Is there a gap in a qubit chain with the move 0100 ↔ 1000?

Each site of an infinite chain has the states |0⟩, |1⟩, and H = Σhᵢ, where hᵢ acts on 4 consecutive sites as 2P₁ + (1/2)P₂, with orthogonal projectors on
P₁: 2|0100⟩ − |1000⟩
P₂: the span of |0011⟩, |1110⟩, |1111⟩
Bound Δ, the infimum of the positive spectrum over all finite defects and domain walls between zero-energy states.

All bounds are rounded outwards (lower ones down, upper ones up). The percentage width comes from the printed bounds, as does the percentage after “at least”, which is rounded down.

The moves conserve the count N(1). Up to period 3, the repeating patterns on which no term acts are 0, 01 and 011.

Upper bounds. H maps a finite defect in such patterns only to other shapes and positions of it, and any positive level among these is at least Δ. A search of hundreds of defects for low levels gave these examples:
- …000 1010 0101… and …000 1100 0101… form a closed class, which stays in place. On it 10H = [[16,−8], [−8,9]]. Here the lowest level is (25 − √305)/20 ≤ 0.3768.
- …101101 00 0101…, …110110 010 0101… and …011011 1000 0101… form a closed class, which stays in place. On it 10H = [[20,−8,−8], [−8,16,0], [−8,0,9]]. Here the lowest level is at most 0.3427, a root of 50x³ − 225x² + 258x − 64.
- …1010 0 0101… belongs to a closed class of 7 shapes, which stays in place. Here the lowest level is at most 0.0313190.

On 5 sites, h₁+h₂ splits the strings on which it acts into connected classes:
00011 (and 7 more with this spectrum): 1/2
00100 01000 10000: [[8,−4,0], [−4,10,−4], [0,−4,2]]/5, eigenvalues 0, 6/5, 14/5
01001 10001 (and 1 more with this spectrum): [[8,−4], [−4,2]]/5, eigenvalues 0, 2
11110 (and 1 more with this spectrum): 1

On 7 sites, h₁+h₂+h₃+h₄ has these lowest classes:
0000011 (and 25 more with this spectrum): 1/2
0000100 0001000 0010000 0100000 1000000: [[8,−4,0,0,0], [−4,10,−4,0,0], [0,−4,10,−4,0], [0,0,−4,10,−4], [0,0,0,−4,2]]/5, characteristic polynomial x(25x² − 80x + 44)(25x² − 120x + 124), eigenvalues 0, (8 − 2√5)/5, (12 − 2√5)/5, (8 + 2√5)/5, (12 + 2√5)/5
0010011 0100011 1000011: [[21,−8,0], [−8,25,−8], [0,−8,9]]/10, eigenvalues 1/2, 17/10, 33/10
0010100 0011000 (and 2 more with this spectrum): [[16,−8], [−8,9]]/10, characteristic polynomial 10x² − 25x + 8, eigenvalues (25 − √305)/20, (25 + √305)/20
0100100 0101000 0110000 1000100 1001000 1010000 1100000: [[16,−4,0,−4,0,0,0], [−4,10,−4,0,0,0,0], [0,−4,2,0,0,0,0], [−4,0,0,10,−4,0,0], [0,0,0,−4,10,−4,0], [0,0,0,0,−4,10,−4], [0,0,0,0,0,−4,2]]/5, eigenvalues 0, 0.0337, 0.906, 1.76, 2.24, …
0100110 1000110 (and 2 more with this spectrum): [[21,−8], [−8,9]]/10, eigenvalues 1/2, 5/2
1100100 1101000 1110000: [[16,−8,0], [−8,20,−8], [0,−8,9]]/10, characteristic polynomial 50x³ − 225x² + 258x − 64, eigenvalues 0.343, 1.31, 2.84

Lower bounds. Let εₘ be the least nonzero level of m consecutive terms with open ends. Terms more than 3 apart commute, so their products are ≥ 0, and ‖h‖ ≤ 2. Squaring the block and adding its translates, as Knabe did, then gives Δ ≥ (mεₘ − 3² × 2)/(m − 3), which no length below makes positive. More flexibly, a semidefinite program makes Σᵢⱼhᵢhⱼ/(m − |i − j|) − γΣhᵢ/m + Y⊗1 − 1⊗Y ≥ 0 on the block, where Y acts on the excited states of m − 1 terms, within each class of strings that they connect. Over all translates Y cancels and only distant products are missing, so H² ≥ γH and Δ ≥ γ.
m | largest matrix | εₘ ≥ | in the class of | unknowns in Y | γ | seconds
4 | 7 | 0.0337 | 0100100 | 44 | fails (≈ −1.8) | 0.06
5 | 12 | 0.000105 | 00100100 | 128 | fails (≈ −1.5) | 0.1
6 | 18 | 0.000105 | 001001001 | 365 | fails (≈ −0.12) | 0.2
7 | 30 | 0.000105 | 0010010010 | 962 | 0.0251 | 3
8 | 55 | 0.000105 | 00100100101 | 2615 | 0.0313188 | 13
9 | 88 | 0.000105 | 001001001010 | – | not run | 0.8

What mattered at m = 7. Each version of that inequality is limited by a worst block state (uncertified), whose products at distance 0, 1, … add up to about the best γ, in units of its energy. With Y = 0 it has ≈0, 15, 15, 17, 18, 18, 17% of its energy on successive terms (averaged over degenerate states), whereas Y forces equal shares.
version | % of its energy in the leading parts of h | products by distance | γ
Y = 0 | P₁: 100, the rest: <1 | 2.000, −0.277, −0.0004, −2.992, ≈0, ≈0, ≈0 | none
no products beyond distance 3 | P₁: 94, P₂: 6 | 1.905, −0.582, −0.0003, −1.561 | none
full | P₁: 98, P₂: 2 | 1.9665, −0.5242, −0.0060, −1.5159, 0.0943, 0.0035, 0.0070 | 0.0251

So 0.0313188 ≤ Δ ≤ 0.0313190, a width of under 0.001% of the upper bound. The level ε₉ ≤ 0.000106, with 11, 38, <1, 10, 41, ≈0, ≈0, ≈0, ≈0% of its energy on successive terms (averaged over its degenerate states), lies at least 99% below Δ: the ends put it inside the bulk gap.